Confining the equilibrium size of ¹A₁′ in two electrons on six charges 1/3 (triangular prism)

Two electrons move in the continuum around fixed point charges: a right triangular prism with every edge R has X(1), X(2) and X(3) at its base, and X(4), X(5) and X(6) above them in that order. In atomic units Ĥ = h₁ + h₂ + 1/r₁₂ + C/R, with h = −∇²/2 − (1/3)/r_X(1) − (1/3)/r_X(2) − (1/3)/r_X(3) − (1/3)/r_X(4) − (1/3)/r_X(5) − (1/3)/r_X(6). Here C/R is the centres' exact repulsion, so C is 9·(1/9)/1 + 6·(1/9)/1.414 ≈ 1.471. The point group is D3h, with X(1) at (0.58, 0, −0.50)R and the others placed by symmetry. E(R) is the lowest level in ¹A₁′ (totally symmetric). Where is its minimum, with the shape held fixed?

Bounds are rounded outwards (lower ones down, upper ones up), C is rounded down in the bound for small R, and each chord's constant term comes from its rounded slope. Gaps and percentages come from the printed numbers, and the gaps are rounded up.

At each size, h is replaced by certified lower bounds on its levels, and 1/r₁₂ by the smaller (Q r₁₂ Q)⁻¹ on a set Q of orbital pairs. That is Bazley's lower bound on E, and it also gives a ρ below the next level. A normalized ψ of K correlated Gaussians gives the upper bound λ, with residual r = (Ĥ − λ)ψ. For a shift c that makes Ĥ + c positive, (Ĥ − E)(Ĥ − ρ)/(Ĥ + c) ≥ 0. This weighted form of Temple's inequality puts E within the gap μ(ρ + c)/(ρ − λ) of λ, for a certified μ ≥ ⟨r|(Ĥ + c)⁻¹|r⟩, rounded up far enough to cover the rounding of λ. An uncertified scan with a small basis locates the well and guides the choice of sizes. At R = 2, where ρ = −0.208 and c = 1.495:

K | λ | weighted gap
8 | −0.43736 | 0.000720·1.287/0.22936 ≤ 0.00405
16 | −0.437585 | 0.000122·1.287/0.229585 ≤ 0.000684
32 | −0.4376265 | 1.19×10⁻⁵·1.287/0.2296265 ≤ 0.0000667
64 | −0.43763011 | 1.44×10⁻⁶·1.287/0.22963011 ≤ 0.00000808
128 | −0.43763054 | 2.01×10⁻⁷·1.287/0.22963054 ≤ 0.00000113

The well's lowest upper bound is U = −0.43763054, at R = 2. Other sizes, each with its own c, can do with fewer Gaussians where they lie well above that:

R | Bazley | ρ | K | λ | weighted gap | best lower bound L | seconds
0.6 | 0.3053 | 0.827 | 8 | 0.3299 | 0.00186·3.275/0.4971 ≤ 0.0123 | 0.3176 | 8.5
1.4 | −0.4133 | −0.092 | 8 | −0.39760 | 0.000867·1.687/0.30560 ≤ 0.00479 | −0.40239 | 9.6
1.86 | −0.4465 | −0.191 | 32 | −0.4363044 | 1.24×10⁻⁵·1.368/0.2453044 ≤ 0.0000692 | −0.4363736 | 18
1.97 | −0.4465 | −0.206 | 128 | −0.43758413 | 1.90×10⁻⁷·1.298/0.23158413 ≤ 0.00000107 | −0.43758520 | 160
1.9905 | −0.4464 | −0.206 | 128 | −0.43762834 | 2.15×10⁻⁷·1.285/0.23162834 ≤ 0.00000120 | −0.43762954 | 150
2 | −0.4465 | −0.208 | 128 | −0.43763054 | 2.01×10⁻⁷·1.287/0.22963054 ≤ 0.00000113 | −0.43763167 | 160
2.004 | −0.4463 | −0.208 | 128 | −0.437628111 | 1.68×10⁻⁷·1.288/0.229628111 ≤ 0.000000943 | −0.437629054 | 160
2.027 | −0.4461 | −0.211 | 128 | −0.43757643 | 2.42×10⁻⁷·1.274/0.22657643 ≤ 0.00000137 | −0.43757780 | 170
2.15 | −0.4444 | −0.257 | 32 | −0.4363334 | 1.20×10⁻⁵·1.189/0.1793334 ≤ 0.0000796 | −0.4364130 | 18
2.9 | −0.4169 | −0.282 | 16 | −0.410503 | 0.000134·0.791/0.128503 ≤ 0.000825 | −0.411328 | 10
6 | −0.2936 | −0.280 | 8 | −0.2923 | 0.000855·0.345/0.0123 ≤ 0.0240 | −0.2936 | 7.9
13 | −0.1918 | −0.192 | 8 | −0.1847 | no bound | −0.1918 | 9.4

Scaling lengths by R turns R²Ĥ into a kinetic energy plus R times a fixed potential, so R²E is concave and lies above its chords. Between sizes a and b, R²(E − U) is therefore at least its own chord less |U|(R − a)(b − R). Give each size with L > U the reach w = R√((L − U)/|U|), rounded down. By Cauchy–Schwarz, E stays above U between two sizes whose reaches add up to more than the step between them:

R | L − U | w | w + next w, against the step
0.6 | 0.75523054 | 0.788 | 1.185 > 0.8
1.4 | 0.03524054 | 0.397 | 0.4966 > 0.46
1.86 | 0.00125694 | 0.0996 | 0.1196 > 0.11
1.97 | 0.00004534 | 0.02 | 0.023 > 0.0205
1.9905 | 0.00000100 | 0.003 | —
2 | −0.00000113 | no reach | —
2.004 | 0.000001486 | 0.00369 | 0.02589 > 0.023
2.027 | 0.00005274 | 0.0222 | 0.1352 > 0.123
2.15 | 0.00121754 | 0.113 | 0.823 > 0.75
2.9 | 0.02630254 | 0.71 | 4.15 > 3.1
6 | 0.14403054 | 3.44 | 13.18 > 7
13 | 0.24583054 | 9.74 | —

For small R, uniting the centres and dropping the electrons' repulsion (1s², charge 2) gives E ≥ −4 + 1.4714/R, which is at least −0.33 up to R = 0.4. Its reach there is 0.198, and 0.986 > 0.2 joins it to R = 0.6. For large R, the lowest level of h is above −0.1869 at R = 13 and never falls on stretching (Lieb and Simon), so from there on E ≥ −0.3738 > U. Over all R, then, E is lowest between R = 1.9905 and 2.004 (±0.34%). The chords there, rounded down to R²E ≥ 1.74398837 − 1.74725753R and 1.74877480 − 1.74965074R, keep E above −0.4376333 and −0.4376317, so that minimum is in [−0.4376333, −0.43763054]. The minimum is between 0.32651942 and 0.3265222 below separated centres with one 1s electron on a charge 1/3 and one 1s electron on another charge 1/3 (−1/18 − 1/18 = −1/9), a depth known to ±0.00043%. Other ways of breaking up, or of changing shape, may lie lower. Bazley's bounds alone first exceed U at R = 1.4 and 2.9, going outwards.